How many s, p, d, f and g electrons does Lr²⁰⁺ have?

The lawrencium ion Lr²⁰⁺ has 83 electrons and a fixed nucleus, with H = Σᵢ(−½∇ᵢ² − 103/rᵢ) + W (continuum, nonrelativistic, atomic units), where W sums 1/rᵢⱼ over 3403 pairs. Let n count the electrons with orbital angular momentum l. Bound ⟨n⟩ in an exact ground state, of energy E.

Bounds are rounded outwards (lower ones down, upper ones up). The gap and percentages come from the printed numbers.

The Hartree–Fock determinant [Xe] 4f¹⁴ 5d¹⁰ 5f⁵ ⁶H° gives E ≤ −33426. So for any number t, a lower bound L on H + tn gives, in the ground state, t⟨n⟩ ≥ L − E ≥ L + 33426. Smearing the 83 electrons to Gaussians of width s lowers their repulsion, and their difference from a screening charge (charges q shaped like exp(−r²/a²)) has a positive Coulomb energy. Dropping that square gives Onsager's inequality W ≥ Σᵢu(rᵢ) − D, with u(r) = maxₛ[Σq erf(r/√(a² + s²))/r − 1/(√(2π)s)] and D = ΣΣqq′/√(π(a² + a′²)). That leaves independent electrons, whose lowest levels we add up. At t = 0, (q, a) = (3.3, 0.019), (12.5, 0.066), (32.8, 0.19), (34.1, 0.51) gives D ≤ 11462.14 (the unrounded sum of self-energies near 229, 944, 2259, 910 and cross terms near 678, 640, 249, 2300, 935, 2319). At a few radii, with one term for each Gaussian and the smeared electron's self-energy last, adding the terms as rounded:

r | best s | u(r) | screened charge 103 − ru
0.01 | 0.010 | 162 + 210 + 194 + 75 − 40 = 601 | 97.0
0.03 | 0.016 | 100 + 195 + 193 + 75 − 25 = 538 | 86.9
0.1 | 0.034 | 33.0 + 117.9 + 175.9 + 74.3 − 11.7 = 389.4 | 64.1
0.3 | 0.082 | 11.0 + 41.7 + 104.9 + 66.9 − 4.9 = 219.6 | 37.1
1 | 0.32 | 3.30 + 12.50 + 32.80 + 33.46 − 1.25 = 80.81 | 22.2

Lower bounds on the filled levels of −½∇² − 103/r + u are 1s² −4718.34, 2s² −857.69, 2p⁶ −835.49, 3s² −239.33, 3p⁶ −227.78, 3d¹⁰ −205.69, 4s² −77.56, 4p⁶ −71.90, 4d¹⁰ −61.12, 4f¹⁴ −45.99, 5s² −30.07, 5p⁶ −27.60, 5d¹⁰ −23.06, 5f⁵ −17.23, so E ≥ −22451.31 − 11462.14 ≥ −33914. That gap, 488 or 1.5% of the upper bound's size, gets divided by t, so t can't be small, while a large t distorts the atom.

The term tn shifts every level of one l by t, so t > 0 bounds the count from below and t < 0 from above. Each time the screening is refitted and the levels are refilled. An l that the determinant leaves empty is only lowered. The table has the best t of a round series, and, if that gives information, a smaller and a larger one.

l | t | L | count
s | 150 | −32866 | ≥ 3.7
s | 300 | −32114 | ≥ 4.3
s | 700 | −30514 | ≥ 4.1
s | −20 | −34183 | ≤ 37.9
s | −50 | −34924 | ≤ 30.0
s | −100 | −36673 | ≤ 32.5
p | 100 | −32301 | ≥ 11.2
p | 200 | −31100 | ≥ 11.6
p | 500 | −29114 | ≥ 8.6
p | −30 | −34890 | ≤ 48.8
p | −70 | −36597 | ≤ 45.3
p | −150 | −41329 | ≤ 52.7
d | 30 | −33253 | ≥ 5.7
d | 70 | −32627 | ≥ 11.4
d | 150 | −31827 | ≥ 10.6
d | −20 | −34604 | ≤ 58.9
d | −50 | −35888 | ≤ 49.3
d | −100 | −38612 | ≤ 51.9
f | 20 | −33620 | ≥ −9.7 (no information)
f | 50 | −33320 | ≥ 2.1
f | 100 | −33320 | ≥ 1.0
f | −30 | −34799 | ≤ 45.8
f | −70 | −36346 | ≤ 41.8
f | −150 | −40587 | ≤ 47.8
g | −20 | −34075 | ≤ 32.5
g | −50 | −34770 | ≤ 26.9
g | −100 | −36733 | ≤ 33.1

With the s levels raised by 300, (q, a) = (2.9, 0.018), (12.5, 0.064), (31.2, 0.19), (36.2, 0.52) gives D ≤ 11059.05 and, per electron, the lower bounds 1s² −4432.37, 2p⁶ −846.46, 2s² −568.02, 3p⁶ −235.40, 3d¹⁰ −213.80, 4p⁶ −75.69, 4d¹⁰ −65.07, 4f¹⁴ −50.34, 5p⁶ −28.80, 5d¹⁰ −24.19, 5f¹¹ −18.20, so H + tn ≥ −21054.44 − 11059.05 ≥ −32114. Compared with t = 0, the filling has 6 more in 5f, with 2 fewer in 3s, 2 fewer in 4s and 2 fewer in 5s. Hence the s count is ≥ (−32114 + 33426)/300 ≥ 4.3.

With the p levels lowered by 70, (q, a) = (4.3, 0.022), (17.3, 0.082), (35.2, 0.25), (24.3, 1.3) gives D ≤ 9414.63 and, per electron, the lower bounds 1s² −4753.83, 2p⁶ −939.88, 2s² −892.19, 3p⁶ −330.90, 3s² −272.33, 3d¹⁰ −239.21, 4p⁶ −168.90, 5p⁶ −116.11, 4s² −104.44, 6p⁶ −94.28, 4d¹⁰ −88.58, 7p⁶ −83.97, 8p⁶ −78.92, 9p⁶ −76.25, 4f⁷ −74.68, so H + tn ≥ −27181.50 − 9414.63 ≥ −36597. Compared with t = 0, the filling has 6 more in 6p, 6 more in 7p, 6 more in 8p and 6 more in 9p, with 7 fewer in 4f, 2 fewer in 5s, 10 fewer in 5d and 5 fewer in 5f. Hence the p count is ≤ (−36597 + 33426)/(−70) ≤ 45.3.

With the f levels raised by 50, (q, a) = (3.6, 0.02), (15, 0.071), (23, 0.2), (40.6, 0.55) gives D ≤ 10238.04 and, per electron, the lower bounds 1s² −4741.76, 2s² −882.22, 2p⁶ −859.65, 3s² −262.90, 3p⁶ −251.60, 3d¹⁰ −230.14, 4s² −92.22, 4p⁶ −86.75, 4d¹⁰ −76.60, 5s² −36.10, 5p⁶ −33.51, 5d¹⁰ −28.76, 6s² −17.51, 6p⁶ −16.36, 5g¹¹ −15.77, so H + tn ≥ −23081.11 − 10238.04 ≥ −33320. Compared with t = 0, the filling has 11 more in 5g, 2 more in 6s and 6 more in 6p, with 14 fewer in 4f and 5 fewer in 5f. Hence the f count is ≥ (−33320 + 33426)/50 ≥ 2.1.

Taking the best rows, and that each count lies between 0 and 83:

l | determinant | certified
s | 2 + 2 + 2 + 2 + 2 | 4.3 to 30.0
p | 6 + 6 + 6 + 6 | 11.6 to 45.3
d | 10 + 10 + 10 | 11.4 to 49.3
f | 14 + 5 | 2.1 to 41.8
g | 0 | 0.0 to 26.9

The lower bounds account for 29.4 of the 83 electrons, or 35%. The table shows a positive mean count for s, p, d and f, and leaves that open for g.